Temple and Schur bounds for Cu₃Gd as a centred triangle

Site 1 is Gd³⁺ (s = 7/2); sites 2, 3, 4 are Cu²⁺ (s = 1/2). H = Σ J Sᵢ·Sⱼ over 6 bonds (model values, cm⁻¹):
J = 80 on 2–3, 3–4
J = 60 on 2–4
J = −4 on 1–3, 1–4
J = −3 on 1–2
Bound E(S), the lowest energy of total spin S, and find the ground state's spin.

Bounds are rounded outwards (lower ones down, upper ones up), and the squared elements w and the terms of Schur's sum are rounded up. Errors and differences come from the printed numbers.

With S(…) summing spins, H is H₀ = 60 S₂·S₄ + 80 S(2,4)·S₃ − 4 S₁·S(2,3,4) plus V = S₁·S₂. If S(2,4) and S(2,3,4) have spins a and b, H₀ has Kambe's levels ε = −10 a(a+1) + 42 b(b+1) − 2 S(S+1) − 43.5. Also S₁·S₂ ≥ −(1/2)×(7/2 + 1) = −2.25.

By Weyl, a sector's nth level is at least its nth ε − 2.25; ρ is this bound for n = 2. Its first Kambe state has ⟨H⟩ = η ≥ E, where each bond of V adds J × projection factors × the dot product of the groups it joins. V's squared elements w to other states follow from 6j symbols, and only nonzero ones are listed. Temple gives E ≥ η − Σw/(ρ − η) if η < ρ. The Schur complement gives E ≥ L if L < ρ and Σ w/(ε − 2.25 − L) ≤ η − L.

S = 4, 3 multiplets: (a, b) = (1, 1/2) at ε = −72, (0, 1/2) at −52, (1, 3/2) at 54.
  η = −72 + 1×(2/3)×(7/4) = −425/6, between −70.83334 and −70.83333, and ρ = −54.25.
  To (0, 1/2) at −52: w < 1.021
  To (1, 3/2) at 54: w < 0.9723
  Temple: E ≥ −70.83334 − 1.9933/16.58333 ≥ −70.9536.
  Schur: L = −70.9026 works, as 1.021/16.6526 + 0.9723/122.6526 ≤ 0.06132 + 0.00793 = 0.06925 ≤ 0.06926.

S = 3, 3 multiplets: (a, b) = (1, 1/2) at ε = −56, (0, 1/2) at −36, (1, 3/2) at 70.
  η = −56 + 1×(2/3)×(−9/4) = −57.5, and ρ = −38.25.
  To (0, 1/2) at −36: w = 27/16 = 1.6875
  To (1, 3/2) at 70: w = 3/4 = 0.75
  Temple: E ≥ −57.5 − 2.4375/19.25 ≥ −57.6267.
  Schur: L = −57.5933 works, as 1.6875/19.3433 + 0.75/125.3433 ≤ 0.08724 + 0.00599 = 0.09323 ≤ 0.0933.

Diagonalization certifies −70.89666 ≤ E(4) ≤ −70.89665. Errors from that upper end, relative to η − E ≈ −70.83333 + 70.89665 = 0.06332, with Schur and Ritz keeping the lowest Kambe states exactly:
  Weyl: ≥ −74.25 (5296%)
  Temple: ≥ −70.9536 (90%)
  1 state: ≥ −70.9026 (9.4%), ≤ −70.83333 (100%)
  2 states: ≥ −70.89683 (0.28%), ≤ −70.8873 (15%)
With the true second level, about −51.97, in place of ρ, Temple's formula would give −70.83333 − 1.9933/18.86333 ≈ −70.9390, an error of 67%.

For other spins Weyl gives E(5) ≥ 31.75 from (1, 3/2), E(2) ≥ 79.75 from (1, 3/2). So S = 4 is lowest, by between −57.5933 + 70.89665 = 13.30335 and −57.5 + 70.89666 = 13.39666 cm⁻¹.